Width of the third band of the optical superlattice −6 cos 2x − 8 cos 4x − 3 cos 6x − 8 cos 8x

An atom on the infinite line has H = −d²/dx² + V with V = −6 cos 2x − 8 cos 4x − 3 cos 6x − 8 cos 8x, of period π, in recoil units. Bound the width of band 3, counting the lowest as 1.

Bounds are rounded outwards (lower ones down, upper ones up). Percentages, and bounds on the width for this V, come from the printed numbers.

V is even, so by Floquet theory gap n lies between the levels aₙ and bₙ that grow out of cos nx and sin nx. Band 3 runs from max(a₂, b₂) to min(a₃, b₃), and bounding all four as below shows that these are b₂ and b₃. Adding the amplitudes gives V ≥ v = −25.

b₂ is the lowest level among sin 2x, sin 4x, sin 6x, …, where
V sin 2x = 4 sin 2x − 1.5 sin 4x − 1.5 sin 8x − 4 sin 10x
V sin 4x = −1.5 sin 2x + 4 sin 4x − 3 sin 6x − 4 sin 8x − 1.5 sin 10x − 4 sin 12x
V sin 6x = −3 sin 4x − 3 sin 8x − 4 sin 10x − 1.5 sin 12x − 4 sin 14x
V sin 8x = −1.5 sin 2x − 4 sin 4x − 3 sin 6x − 3 sin 10x − 4 sin 12x − 1.5 sin 14x − 4 sin 16x
V sin 10x = −4 sin 2x − 1.5 sin 4x − 4 sin 6x − 3 sin 8x − 3 sin 12x − 4 sin 14x − 1.5 sin 16x − 4 sin 18x
Twice the mean of f(H − E)g, for f and g up to sin 10x, is the matrix

  [8 − E, −1.5, 0, −1.5, −4]
  [−1.5, 20 − E, −3, −4, −1.5]
  [0, −3, 36 − E, −3, −4]
  [−1.5, −4, −3, 64 − E, −3]
  [−4, −1.5, −4, −3, 100 − E]

At E = 7.53 its pivots in Gaussian elimination (exact in sign) are 0.470, 7.68, 27.3, 40.1 and −0.809. As one is negative, min–max gives b₂ < 7.53. On the omitted waves H − E ≥ q² + v − E, where q ≥ 12 is the wave number. So the Schur complement is at least the matrix minus Σ uuᵀ/(q² + v − E), with u each wave's column of couplings. For the lower bound take E = 7.51:

omitted | u | denominator
sin 12x | (0, −4, −1.5, −4, −3) | 144 − 25 − 7.51 = 111.49
sin 14x | (0, 0, −4, −1.5, −4) | 196 − 25 − 7.51 = 163.49
sin 16x | (0, 0, 0, −4, −1.5) | 256 − 25 − 7.51 = 223.49
sin 18x | (0, 0, 0, 0, −4) | 324 − 25 − 7.51 = 291.49

The entries that change are
(2, 2): 12.49 − 16/111.49 ≈ 12.3465
(2, 3): −3 − 6/111.49 ≈ −3.0538
(2, 4): −4 − 16/111.49 ≈ −4.1435
(2, 5): −1.5 − 12/111.49 ≈ −1.6076
(3, 3): 28.49 − 2.25/111.49 − 16/163.49 ≈ 28.3720
(3, 4): −3 − 6/111.49 − 6/163.49 ≈ −3.0905
(3, 5): −4 − 4.5/111.49 − 16/163.49 ≈ −4.1382
(4, 4): 56.49 − 16/111.49 − 2.25/163.49 − 16/223.49 ≈ 56.2611
(4, 5): −3 − 12/111.49 − 6/163.49 − 6/223.49 ≈ −3.1712
(5, 5): 92.49 − 9/111.49 − 16/163.49 − 2.25/223.49 − 16/291.49 ≈ 92.2465

The pivots become 0.490, 7.75, 27.2, 40.3 and 3.87. As none is negative, b₂ ≥ 7.51.

b₃ is the second level among sin x, sin 3x, sin 5x, …, where
V sin x = 3 sin x + sin 3x − 2.5 sin 5x + 2.5 sin 7x − 4 sin 9x
V sin 3x = sin x + 1.5 sin 3x + sin 5x − 4 sin 7x − 1.5 sin 9x − 4 sin 11x
V sin 5x = −2.5 sin x + sin 3x − 3 sin 7x − 4 sin 9x − 1.5 sin 11x − 4 sin 13x
V sin 7x = 2.5 sin x − 4 sin 3x − 3 sin 5x − 3 sin 9x − 4 sin 11x − 1.5 sin 13x − 4 sin 15x
V sin 9x = −4 sin x − 1.5 sin 3x − 4 sin 5x − 3 sin 7x − 3 sin 11x − 4 sin 13x − 1.5 sin 15x − 4 sin 17x
Up to sin 9x the matrix is

  [4 − E, 1, −2.5, 2.5, −4]
  [1, 10.5 − E, 1, −4, −1.5]
  [−2.5, 1, 25 − E, −3, −4]
  [2.5, −4, −3, 49 − E, −3]
  [−4, −1.5, −4, −3, 81 − E]

At E = 10.25 its pivots are −6.25, 0.410, 14.9, 8.03 and −6.37. As two are negative, b₃ < 10.25. For the lower bound take E = 10.01:

omitted | u | denominator
sin 11x | (0, −4, −1.5, −4, −3) | 121 − 25 − 10.01 = 85.99
sin 13x | (0, 0, −4, −1.5, −4) | 169 − 25 − 10.01 = 133.99
sin 15x | (0, 0, 0, −4, −1.5) | 225 − 25 − 10.01 = 189.99
sin 17x | (0, 0, 0, 0, −4) | 289 − 25 − 10.01 = 253.99

The entries that change are
(2, 2): 0.49 − 16/85.99 ≈ 0.30393
(2, 3): 1 − 6/85.99 ≈ 0.93022
(2, 4): −4 − 16/85.99 ≈ −4.18607
(2, 5): −1.5 − 12/85.99 ≈ −1.63955
(3, 3): 14.99 − 2.25/85.99 − 16/133.99 ≈ 14.84442
(3, 4): −3 − 6/85.99 − 6/133.99 ≈ −3.11456
(3, 5): −4 − 4.5/85.99 − 16/133.99 ≈ −4.17174
(4, 4): 38.99 − 16/85.99 − 2.25/133.99 − 16/189.99 ≈ 38.70292
(4, 5): −3 − 12/85.99 − 6/133.99 − 6/189.99 ≈ −3.21591
(5, 5): 70.99 − 9/85.99 − 16/133.99 − 2.25/189.99 − 16/253.99 ≈ 70.69109

The pivots become −6.01, 0.470, 15.3, 9.52 and 4.76. As only one is negative, b₃ ≥ 10.01.

So 2.48 ≤ b₃ − b₂ ≤ 2.74. With other numbers of waves in each sector:

waves | b₂ | b₃ | uncertainty/width | time
2 | [7.35, 7.82] | [−1, 11] | 490% | 2 ms
3 | [7.39, 7.82] | [9.5, 10.7] | 64% | 2 ms
4 | [7.44, 7.74] | [9.98, 10.33] | 26% | 2 ms
5 | [7.5193, 7.5282] | [10.01, 10.25] | 9.8% | 3 ms
6 | [7.5205, 7.5220] | [10.0662, 10.0696] | 0.19% | 3 ms
7 | [7.52067, 7.52116] | [10.0663, 10.0686] | 0.11% | 2 ms
8 | [7.52070, 7.52087] | [10.06658, 10.06688] | 0.018% | 2 ms
9 | [7.5207154, 7.5207197] | [10.066597, 10.066696] | 0.0041% | 2 ms
10 | [7.52071569, 7.52071614] | [10.0666042, 10.0666057] | 7.7×10⁻⁵% | 3 ms

The width therefore lies in [2.54588806, 2.54589001], about 51% of the free value 9 − 4. Against b₃ ≈ 10.0666, the upper bound from five waves, 10.2433, is 0.1767 too high and the lower one, 10.0170, is 0.0496 too low. Using the smallest denominator throughout would leave it 0.0514 too low. Aronszajn's projection of V − v on the same waves leaves it 0.0430 too low.

A band's Wannier function is centred on x = 0 if its two edges have the same parity, and on π/2 otherwise (Kohn, Zak). Certified with up to 24 waves, and rounded outwards:

band | bottom | top | centre
1 | a₀ ≥ −9.1131 | a₁ ≤ −9.1110 | 0
2 | b₁ ≥ 3.1563 | a₂ ≤ 3.4599 | π/2
3 | b₂ ≥ 7.5207 | b₃ ≤ 10.0667 | 0
4 | a₃ ≥ 10.3658 | a₄ ≤ 14.5760 | 0
5 | b₄ ≥ 19.0150 | b₅ ≤ 24.3862 | 0

Changing one amplitude:

amplitude of cos 8x | width of band 3
8 | [2.07, 2.08]
0 | [2.42, 2.43]
−4 | [2.54, 2.55]
−8 | [2.54, 2.55]
−16 | [1.72, 1.73]
−24 | [0.966, 0.967]